Ranking six arrangements of LiHeH₂⁵⁺ at R = 0.8 bohr

Two electrons (three for doublets and quartets) move in the continuum around fixed charges Z = 3, 2, 1 and 1. In atomic units Ĥ is the sum of h = −∇²/2 − ΣZ/r for each electron and the Coulomb energies among the electrons and among the centres. With R = 0.8, the shapes are:
(a) H(1), Li, He and H(2) lie on a line in that order, with spacing R (C∞v)
(b) He, H(1), Li and H(2) lie on a line in that order, with spacing R (C∞v)
(c) He, Li, H(1) and H(2) lie on a line in that order, with spacing R (C∞v)
(d) Li, H(1), H(2) and He lie on a line in that order, with spacing R (C∞v)
(e) Li, H(1), He and H(2) lie on a line in that order, with spacing R (C∞v)
(f) Li, He, H(1) and H(2) lie on a line in that order, with spacing R (C∞v)
How are their lowest singlets, triplets, doublets and quartets ordered?

Bounds are rounded outwards (lower ones down, upper ones up). Widths come from the printed bounds.

Each shape's own Coulomb energy, and certified bounds on its lowest one-electron levels, are:

shape | centres' energy | lower bounds on the levels of h
(a) | 2/0.8 + 3/0.8 + 6/0.8 + 2/1.6 + 3/1.6 + 1/2.4 ≈ 17.292 | 1σ −9.019, 2σ −6.060, 1π −4.086
(b) | 2/0.8 + 2·3/0.8 + 1/1.6 + 6/1.6 + 2/2.4 ≈ 15.208 | 1σ −8.268, 2σ −5.729, 3σ −3.935
(c) | 1/0.8 + 3/0.8 + 6/0.8 + 2/1.6 + 3/1.6 + 2/2.4 ≈ 16.458 | 1σ −8.922, 2σ −5.578, 3σ −4.259
(d) | 1/0.8 + 2/0.8 + 3/0.8 + 2/1.6 + 3/1.6 + 6/2.4 = 13.125 | 1σ −7.334, 2σ −5.512, 3σ −4.133
(e) | 2·2/0.8 + 3/0.8 + 1/1.6 + 6/1.6 + 3/2.4 = 14.375 | 1σ −7.608, 2σ −6.120, 3σ −3.865
(f) | 1/0.8 + 2/0.8 + 6/0.8 + 2/1.6 + 3/1.6 + 3/2.4 = 15.625 | 1σ −8.440, 2σ −5.888, 3σ −3.910

The electrons' repulsion is positive, so filling those levels gives a lower bound, called bare. Bazley's bound restores part of the repulsion, by the Cauchy–Schwarz inequality 1/r₁₂ ≥ (Q r₁₂ Q)⁻¹ on a set Q of orbital pairs. Correlated Gaussians give the upper bound. If that lies below Bazley's bound ρ on the next level of the same symmetry (or a later one, if several are treated together), their residual, weighted by the inverse kinetic energy, gives a third lower bound (Temple and Lehmann). The lowest singlet has no node and so is totally symmetric, while for other spins the lower bounds are taken over every symmetry and Gaussians are tried in the likeliest. The leading configurations' weights are uncertified. Energies below include the centres' own, unrounded. Each enclosure's width is divided by the difference between the table's highest and lowest upper bounds, and braces group overlapping enclosures.

singlet | lowest found | bare | Bazley | best enclosure | width
(a) | ¹Σ⁺ (1σ)² 97% | −0.747 | 0.857 | [0.9769861, 0.9770437] | 0.0065%
(b) | ¹Σ⁺ (1σ)² 96% | −1.328 | 0.268 | [0.3969219, 0.3970169] | 0.011%
(c) | ¹Σ⁺ (1σ)² 98% | −1.386 | 0.276 | [0.3871144, 0.3871522] | 0.0043%
(d) | ¹Σ⁺ (1σ)² 91% | −1.543 | −0.039 | [0.096697, 0.096865] | 0.019%
(e) | ¹Σ⁺ (1σ)² 87% | −0.841 | 0.558 | [0.636682, 0.636864] | 0.021%
(f) | ¹Σ⁺ (1σ)² 97% | −1.255 | 0.268 | [0.3681086, 0.3681505] | 0.0048%

So (d) < (f) < (c) < (b) < (e) < (a), with (d) the lowest of these by at least 0.2712436. Of 15 comparisons with the upper bounds, the bare bounds settle 0, Bazley's 12 and the best 15. Without the centres' energy the order is (a) < (c) < (f) < (b) < (e) < (d).

triplet | lowest found | bare | Bazley | best enclosure | width
(a) | ³Σ⁺ 1σ 2σ 99% | 2.212 | 3.144 | [3.169999, 3.170151] | 0.0066%
(b) | ³Σ⁺ 1σ 2σ 99% | 1.211 | 1.954 | [1.971699, 1.971825] | 0.0055%
(c) | ³Σ⁺ 1σ 2σ 99% | 1.958 | 2.904 | [2.917137, 2.917471] | 0.015%
(d) | ³Σ⁺ 1σ 2σ 98% | 0.279 | 0.846 | [0.867193, 0.867319] | 0.0055%
(e) | ³Σ⁺ 1σ 2σ 99% | 0.647 | 1.337 | [1.3492913, 1.3493659] | 0.0032%
(f) | ³Σ⁺ 1σ 2σ 98% | 1.297 | 2.184 | [2.200482, 2.200630] | 0.0064%

So (d) < (e) < (b) < (f) < (c) < (a), with (d) the lowest of these by at least 0.4819723. Of 15 comparisons with the upper bounds, the bare bounds settle 8, Bazley's 15 and the best 15. Without the centres' energy the order is (a) < (c) < (f) < (b) < (e) < (d).

doublet | lowest found | bare | Bazley | best enclosure | width
(a) | ²Σ⁺ | −6.807 | −3.191 | [−3.0194, −2.9964] | 1.9%
(b) | ²Σ⁺ | −7.057 | −3.917 | [−3.7538, −3.7405] | 1.1%
(c) | ²Σ⁺ | −6.964 | −3.340 | [−3.2445, −3.1941] | 4.2%
(d) | ²Σ⁺ | −7.055 | −4.376 | [−4.2098, −4.1952] | 1.2%
(f) | ²Σ⁺ | −7.143 | −3.696 | [−3.5579, −3.5328] | 2.1%

No doublet was sought for (e). For the others (d) < (b) < (f) < (c) < (a), with (d) the lowest of these by at least 0.4414. Of 10 comparisons with the upper bounds, the bare bounds settle 0, Bazley's 10 and the best 10. Without the centres' energy the order is (a) < (c) < (f) < (b) < (d).

quartet | lowest found | bare | Bazley | best enclosure | width
(a) | ⁴Σ⁺ | −1.874 | 0.614 | [0.6158, 0.6658] | 2.0%
(b) | ⁴Σ⁺ | −2.724 | −0.599 | [−0.599, −0.5428] | 2.2%
(c) | ⁴Σ⁺ | −2.301 | 0.007 | [0.0111, 0.0365] | 1.0%
(d) | ⁴Σ⁺ | −3.854 | −1.925 | [−1.8755, −1.8512] | 0.97%
(f) | ⁴Σ⁺ | −2.613 | −0.408 | [−0.408, −0.3651] | 1.7%

No quartet was sought for (e). For the others (d) < (b) < (f) < (c) < (a), with (d) the lowest of these by at least 1.2522. Of 10 comparisons with the upper bounds, the bare bounds settle 0, Bazley's 10 and the best 10. Without the centres' energy the order is (a) < (c) < (f) < (b) < (d).